A sum of squares for a multi-spin Ising model in a transverse field on a strip of four triangles

Each site has a spin ½ with Pauli matrices X, Y, Z, and a string is a product of these. Enclose the lowest eigenvalue E₀ of
  (a) H = Z₁Z₂Z₃ + Z₂Z₃Z₄ + Z₃Z₄Z₅ + Z₄Z₅Z₆ − 4X₁ − 5X₂ − 4X₃ − 4X₄ − 5X₅ − 4X₆
  (b) H = 3Z₁Z₂Z₃ + Z₂Z₃Z₄ + Z₃Z₄Z₅ + 3Z₄Z₅Z₆ − X₁ − 4X₂ − X₃ − X₄ − 4X₅ − X₆

Bounds are rounded outwards (lower ones down, upper ones up). Unless stated otherwise, percentages come from the rounded numbers as printed.

(a) Giving each term its own lowest eigenvalue, E₀ ≥ −30. The aim is to write the energy as a constant plus squares A†A, whose means cannot be negative. H is unchanged by the site permutation (1 6)(2 5)(3 4). Average the ground state over the group that this generates, and write ≃ between operators that then have equal means. Then H ≃ 2Z₁Z₂Z₃ + 2Z₂Z₃Z₄ − 8X₁ − 10X₂ − 8X₃. In A†A, two strings with real coefficients leave a cross term only if they commute, and a relative factor i reverses that. Take
  A₁ = 10 + Z₁Z₂Z₃ + Z₂Z₃Z₄ − 3X₁ − 4X₂ − 3X₃ + iZ₃Z₄Y₅ − iZ₄Y₅Z₆ + iZ₄Z₅Y₆
    A₁†A₁ = 139 + 20Z₁Z₂Z₃ + 20Z₂Z₃Z₄ − 60X₁ − 80X₂ − 60X₃ + 2Z₁Z₄ − 6X₁Z₂Z₃Z₄ + 24X₁X₂ + 18X₁X₃ + 24X₂X₃ − 6Y₃Z₄Y₅ − 2Z₃Z₆ − 2X₅X₆ ≃ 139 + 20Z₁Z₂Z₃ + 20Z₂Z₃Z₄ − 60X₁ − 80X₂ − 60X₃ − 6X₁Z₂Z₃Z₄ + 22X₁X₂ + 18X₁X₃ + 24X₂X₃ − 6Y₂Z₃Y₄
  A₂ = Z₂Z₃Z₄ + 3X₁ − 3X₂ − iZ₂Z₃Y₄
    A₂†A₂ = 20 + 6X₁Z₂Z₃Z₄ − 2X₄ − 18X₁X₂ + 6Y₂Z₃Y₄ ≃ 20 + 6X₁Z₂Z₃Z₄ − 2X₃ − 18X₁X₂ + 6Y₂Z₃Y₄
Let W = A₁†A₁ + A₂†A₂, and compare it with the energy term by term:
operator | coefficient in W | in 10H
Z₁Z₂Z₃ | 20 | 20
Z₂Z₃Z₄ | 20 | 20
X₁ | −60 | −80
X₂ | −80 | −100
X₃ | −60 − 2 = −62 | −80
X₁Z₂Z₃Z₄ | −6 + 6 = 0 | 0
X₁X₂ | 22 − 18 = 4 | 0
X₁X₃ | 18 | 0
X₂X₃ | 24 | 0
Y₂Z₃Y₄ | −6 + 6 = 0 | 0
1 | 139 + 20 = 159 | 0
So 10H ≃ W − 159 − 20X₁ − 20X₂ − 18X₃ − 4X₁X₂ − 18X₁X₃ − 24X₂X₃. As ⟨W⟩ ≥ 0 and no string's mean exceeds 1 in size, E₀ ≥ (−159 − 20 − 20 − 18 − 4 − 18 − 24)/10 = −263/10 = −26.3.

For an upper bound, take the state with X₁ = X₂ = X₃ = X₄ = X₅ = X₆ = 1. Only products of the fixed strings have nonzero means, so ⟨Z₁Z₂Z₃⟩ = ⟨Z₂Z₃Z₄⟩ = ⟨Z₃Z₄Z₅⟩ = ⟨Z₄Z₅Z₆⟩ = 0. This gives ⟨H⟩ = −4 − 5 − 4 − 4 − 5 − 4 = −26.

Hence −26.3 ≤ E₀ ≤ −26, a gap of 1.2% of the trial energy's depth below the spectrum's mean (at 0). Numerically (uncertified) E₀ ≈ −26.1544, so the upper bound has 51% of the slack. Of the unrounded lower bound's slack in the ground state, in shares rounded to add up, the squares in turn hold 58%, 5%, and the leftover terms 37%.

(b) Term by term, E₀ ≥ −20. Average as before. Then H ≃ 6Z₁Z₂Z₃ + 2Z₂Z₃Z₄ − 2X₁ − 8X₂ − 2X₃. Take
  A₁ = 4 − 4X₆ + iZ₄Y₅Z₆ − 2Z₃Z₆
    A₁†A₁ = 37 − 32X₆ − 16Z₃Z₆ − 8Z₄Y₅Y₆ ≃ 37 − 32X₁ − 16Z₁Z₄ − 8Y₁Y₂Z₃
  A₂ = 5 + 4Z₁Z₂Z₃ − 4X₂ − iY₁Z₂Z₃
    A₂†A₂ = 58 + 40Z₁Z₂Z₃ − 40X₂ − 8X₁ + 8Y₁Y₂Z₃
  A₃ = 1 + 5Z₂Z₃Z₄ − 3iY₂Z₃Z₄ − iZ₂Y₃Z₄ + 2Z₁Z₄
    A₃†A₃ = 40 + 10Z₂Z₃Z₄ + 4Z₁Z₄ − 30X₂ − 10X₃ + 20Z₁Z₂Z₃ + 6X₂X₃
Let W = A₁†A₁ + A₂†A₂ + 4A₃†A₃:
operator | in W | in 20H
Z₁Z₂Z₃ | 40 + 4·20 = 120 | 120
Z₂Z₃Z₄ | 4·10 = 40 | 40
X₁ | −32 − 8 = −40 | −40
X₂ | −40 + 4·(−30) = −160 | −160
X₃ | 4·(−10) = −40 | −40
Z₁Z₄ | −16 + 4·4 = 0 | 0
Y₁Y₂Z₃ | −8 + 8 = 0 | 0
X₂X₃ | 4·6 = 24 | 0
1 | 37 + 58 + 4·40 = 255 | 0
So 20H ≃ W − 255 − 24X₂X₃. Thus E₀ ≥ (−255 − 24)/20 = −13.95.

For an upper bound, start from the state with X₁ = X₂ = X₃ = X₄ = X₅ = X₆ = 1. With c = cos θ and s = sin θ, U = exp(iθG/2) has U†PU = cP + i·sPG if P anticommutes with G. Apply U in turn for
  G = Y₄Z₅Z₆, c₁ = 15/17, s₁ = −8/17
  G = Y₁Z₂Z₃, c₂ = 15/17, s₂ = −8/17
Only products of the fixed strings have nonzero means in the starting state, so ⟨Z₁Z₂Z₃⟩ = s₂ = −8/17, ⟨Z₂Z₃Z₄⟩ = ⟨Z₃Z₄Z₅⟩ = 0, ⟨Z₄Z₅Z₆⟩ = s₁ = −8/17, ⟨X₁⟩ = ⟨X₂⟩ = ⟨X₃⟩ = c₂ = 15/17, ⟨X₄⟩ = ⟨X₅⟩ = ⟨X₆⟩ = c₁ = 15/17. This gives ⟨H⟩ = 3·(−8/17) + 3·(−8/17) − 15/17 − 4·(15/17) − 15/17 − 15/17 − 4·(15/17) − 15/17 = −228/17 ≤ −13.4117.

Hence −13.95 ≤ E₀ ≤ −13.4117, a gap of 4.0% of the trial energy's depth below the spectrum's mean (at 0). Numerically E₀ ≈ −13.6829, so the upper bound has 50% of the slack. The squares hold 29%, 15%, 32%, and the leftover terms 24%.